7 repelling beads joined by 8 springs

Classical beads a to g move in a plane. Each of the springs ab, ad, ae, bc, cd, ce, cf, cg has the energy r²/2, and each of the 21 pairs of beads adds 1/r, r being their distance. Springs can cross. Enclose the lowest energy E₀.

Bounds are rounded outwards (lower ones down, upper ones up), the best c down, and energies in other dimensions up. Unless stated otherwise, gaps come from the printed bounds.

For any w > 0, 1/r ≥ m(w) − wr²/2 with m = (3/2)w^(1/3), and equality at w = 1/r³. Giving each pair a weight w leaves Σ m(w) plus a quadratic form in the positions, with the matrix Ω = L − L(w), where L is the springs' graph Laplacian and L(w) that of the weights. So Ω ⪰ 0 proves E₀ ≥ Σ m(w).

Equal weights. The degrees are 3, 2, 5, 2, 2, 1, 1, and det(λ − L) = λ(λ − 1)(λ − 2)²(λ³ − 11λ² + 33λ − 21). Its lowest nonzero root, 0.8674, must cover the eigenvalue 7w of L(w), so w = 0.1239 (rounded down) and E₀ ≥ 15.70.

Paths. There are 8, 11, 2 pairs at graph distances D = 1, 2, 3. Try w = c/D³. By Cauchy–Schwarz a pair's r² is at most D times the sum of r² along a shortest path, so it loads each spring there by c/D², shared equally among such paths. The loads, divided by c, are
cf cg: 1 + 4/4 + 1/9 = 2.1111
bc cd ce: 1 + (10/3)/4 + (2/3)/9 = 1.9074
ab ad ae: 1 + (4/3)/4 + (2/3)/9 = 1.4074
Loads up to 1 keep Ω ⪰ 0, so c ≈ 0.4737. The unrounded c gives m ≈ 1.1693, 0.5846, 0.3898 and E₀ ≥ 16.56. Testing Ω directly allows c = 0.5845, for 17.76.

Free weights. E is convex in the Gram matrix of the beads, so its minimum in 6 dimensions is easy to find, and its unrounded distances give the best w, here rounded down.
pairs | D | r | w | m | r in 2D
ab ad ae | 1 | 1.140 | 0.675 | 1.3158 | 0.94–1.25
bc cd ce | 1 | 1.314 | 0.44 | 1.1409 | 0.94–1.54
cf cg | 1 | 1.353 | 0.403 | 1.1080 | 1.34
ac | 2 | 1.594 | 0.247 | 0.9411 | 1.88
bd be de | 2 | 1.606 | 0.241 | 0.9335 | 1.04–2.04
bf bg df dg ef eg | 2 | 2.320 | 0.08 | 0.6463 | 2.15–2.89
fg | 2 | 1.867 | 0.153 | 0.8023 | 1.74
af ag | 3 | 2.737 | 0.0487 | 0.5478 | 3.03
Ω has the diagonal 0.631, 0.243, 2.627, 0.243, 0.243, 0.155, 0.155, and exact elimination finds only the positive pivots 0.631, 0.08, 0.05, 0.001, 0.001, 0.001. So E₀ ≥ 19.10. Weights of 14 digits (<0.01 s) give 19.11, and with the best of 150 descents in 2D,
19.11 ≤ E₀ ≤ 19.86.

Relative to the upper bound, the gap is 21% with equal weights, 17% with paths, 11% with the best c and 3.8% with free weights. The relaxed optimum spans 4 dimensions (numerically), with Σx² = 6.22, 1.74, 1.29, 1.29 along its principal axes. The trial has Σx² = 7.82, 3.60. Of the gap, from unrounded values, 0.6% is the quadratic form Ω, and the tangents lose 99.4%, led by the rows of bd (49.9%), bc (23.9%) and bf (10.6%). The best energies found in 1D (23.33) and in 3D (19.16) obey the same bound.